The Jordan–Wigner solution of a cluster–Ising model on a square

Each site has a spin ½ with Pauli matrices X, Y, Z, and a string is a product of these. Enclose the lowest eigenvalue E₀ of
  (a) H = −3X₁Z₂X₃ − 3X₂Z₃X₄ − 3X₁X₃Z₄ − 3Z₁X₂X₄ + Y₁Y₂ + Y₂Y₃ + Y₃Y₄ + Y₁Y₄
  (b) H = X₁Z₂X₃ + X₂Z₃X₄ + X₁X₃Z₄ + Z₁X₂X₄ − 3Y₁Y₂ − 3Y₂Y₃ − 3Y₃Y₄ − 3Y₁Y₄
  (c) H = −2X₁Z₂X₃ − 2X₂Z₃X₄ − 2X₁X₃Z₄ − 2Z₁X₂X₄ − Y₁Y₂ − Y₂Y₃ − Y₃Y₄ − Y₁Y₄

Bounds, including intermediate ones, are rounded outwards (lower ones down, upper ones up). Percentages come from the rounded numbers as printed.

(a) Let aⱼ = Z₁⋯Zⱼ₋₁Xⱼ and bⱼ = Z₁⋯Zⱼ₋₁Yⱼ, which all anticommute and square to 1. The parity Π = Z₁Z₂Z₃Z₄ commutes with H. Then X₁Z₂X₃ = ia₃b₁, X₂Z₃X₄ = ia₄b₂, X₁X₃Z₄ = −ia₁b₃Π, Z₁X₂X₄ = −ia₂b₄Π, Y₁Y₂ = ia₁b₂, Y₂Y₃ = ia₂b₃, Y₃Y₄ = ia₃b₄, Y₁Y₄ = −ia₄b₁Π. So H = Σ Mⱼₖ iaⱼbₖ in each sector. Rotating the a's and the b's separately makes M diagonal, so the levels are Σ ±ε over its singular values ε. The level −Σε has Π = sign det M, and each change of a sign flips Π.

For Π = 1, M = [[0, 1, 3, 0], [0, 0, 1, 3], [−3, 0, 0, 1], [−1, −3, 0, 0]] and MMᵀ = [[10, 3, 0, −3], [3, 10, 3, 0], [0, 3, 10, 3], [−3, 0, 3, 10]], with characteristic polynomial x⁴ − 40x³ + 564x² − 3280x + 6724 = (x² − 20x + 82)². Its roots x = ε² give
  ε² = 10 − 3√2, so 2.399 < ε < 2.4, twice
  ε² = 10 + 3√2, so 3.773 < ε < 3.774, twice
As det M = 82, no mode need be excited. The lowest level is at least −2.4 − 2.4 − 3.774 − 3.774 = −12.348 and at most −12.344.

For Π = −1, M = [[0, 1, −3, 0], [0, 0, 1, −3], [−3, 0, 0, 1], [1, −3, 0, 0]] and MMᵀ = [[10, −3, 0, −3], [−3, 10, −3, 0], [0, −3, 10, −3], [−3, 0, −3, 10]], with characteristic polynomial x⁴ − 40x³ + 564x² − 3280x + 6400 = (x − 16)(x − 10)²(x − 4). Its roots x = ε² give
  ε² = 16, so ε = 4
  ε² = 10, so ε = √10, twice
  ε² = 4, so ε = 2
As det M = 80, the lowest mode must be excited. The lowest level is −√10 − √10 − 4 + 2 = −2 − 2√10 ≈ −8.3246.

So −12.348 ≤ E₀ ≤ −12.344, and the ground state has Π = 1. The term-by-term bound, −16, is 30% deeper than this lower bound.

(b) For Π = 1, M = [[0, −3, −1, 0], [0, 0, −3, −1], [1, 0, 0, −3], [3, 1, 0, 0]] and MMᵀ = [[10, 3, 0, −3], [3, 10, 3, 0], [0, 3, 10, 3], [−3, 0, 3, 10]], with characteristic polynomial x⁴ − 40x³ + 564x² − 3280x + 6724 = (x² − 20x + 82)². Its roots x = ε² give
  ε² = 10 − 3√2, so 2.399 < ε < 2.4, twice
  ε² = 10 + 3√2, so 3.773 < ε < 3.774, twice
As det M = 82, no mode need be excited. The lowest level is at least −2.4 − 2.4 − 3.774 − 3.774 = −12.348 and at most −12.344.

For Π = −1, M = [[0, −3, 1, 0], [0, 0, −3, 1], [1, 0, 0, −3], [−3, 1, 0, 0]] and MMᵀ = [[10, −3, 0, −3], [−3, 10, −3, 0], [0, −3, 10, −3], [−3, 0, −3, 10]], with characteristic polynomial x⁴ − 40x³ + 564x² − 3280x + 6400 = (x − 16)(x − 10)²(x − 4). Its roots x = ε² give
  ε² = 16, so ε = 4
  ε² = 10, so ε = √10, twice
  ε² = 4, so ε = 2
As det M = −80, no mode need be excited. The lowest level is −2 − √10 − √10 − 4 = −6 − 2√10 ≈ −12.3246.

So −12.348 ≤ E₀ ≤ −12.344, and the ground state has Π = 1. The term-by-term bound, −16, is 30% deeper than this lower bound.

(c) For Π = 1, M = [[0, −1, 2, 0], [0, 0, −1, 2], [−2, 0, 0, −1], [1, −2, 0, 0]] and MMᵀ = [[5, −2, 0, 2], [−2, 5, −2, 0], [0, −2, 5, −2], [2, 0, −2, 5]], with characteristic polynomial x⁴ − 20x³ + 134x² − 340x + 289 = (x² − 10x + 17)². Its roots x = ε² give
  ε² = 5 − 2√2, so 1.473 < ε < 1.474, twice
  ε² = 5 + 2√2, so 2.797 < ε < 2.798, twice
As det M = 17, no mode need be excited. The lowest level is at least −1.474 − 1.474 − 2.798 − 2.798 = −8.544 and at most −8.540.

For Π = −1, M = [[0, −1, −2, 0], [0, 0, −1, −2], [−2, 0, 0, −1], [−1, −2, 0, 0]] and MMᵀ = [[5, 2, 0, 2], [2, 5, 2, 0], [0, 2, 5, 2], [2, 0, 2, 5]], with characteristic polynomial x⁴ − 20x³ + 134x² − 340x + 225 = (x − 9)(x − 5)²(x − 1). Its roots x = ε² give
  ε² = 9, so ε = 3
  ε² = 5, so ε = √5, twice
  ε² = 1, so ε = 1
As det M = 15, the lowest mode must be excited. The lowest level is −√5 − √5 − 3 + 1 = −2 − 2√5 ≈ −6.4721.

So −8.544 ≤ E₀ ≤ −8.540, and the ground state has Π = 1. The term-by-term bound, −12, is 40% deeper than this lower bound.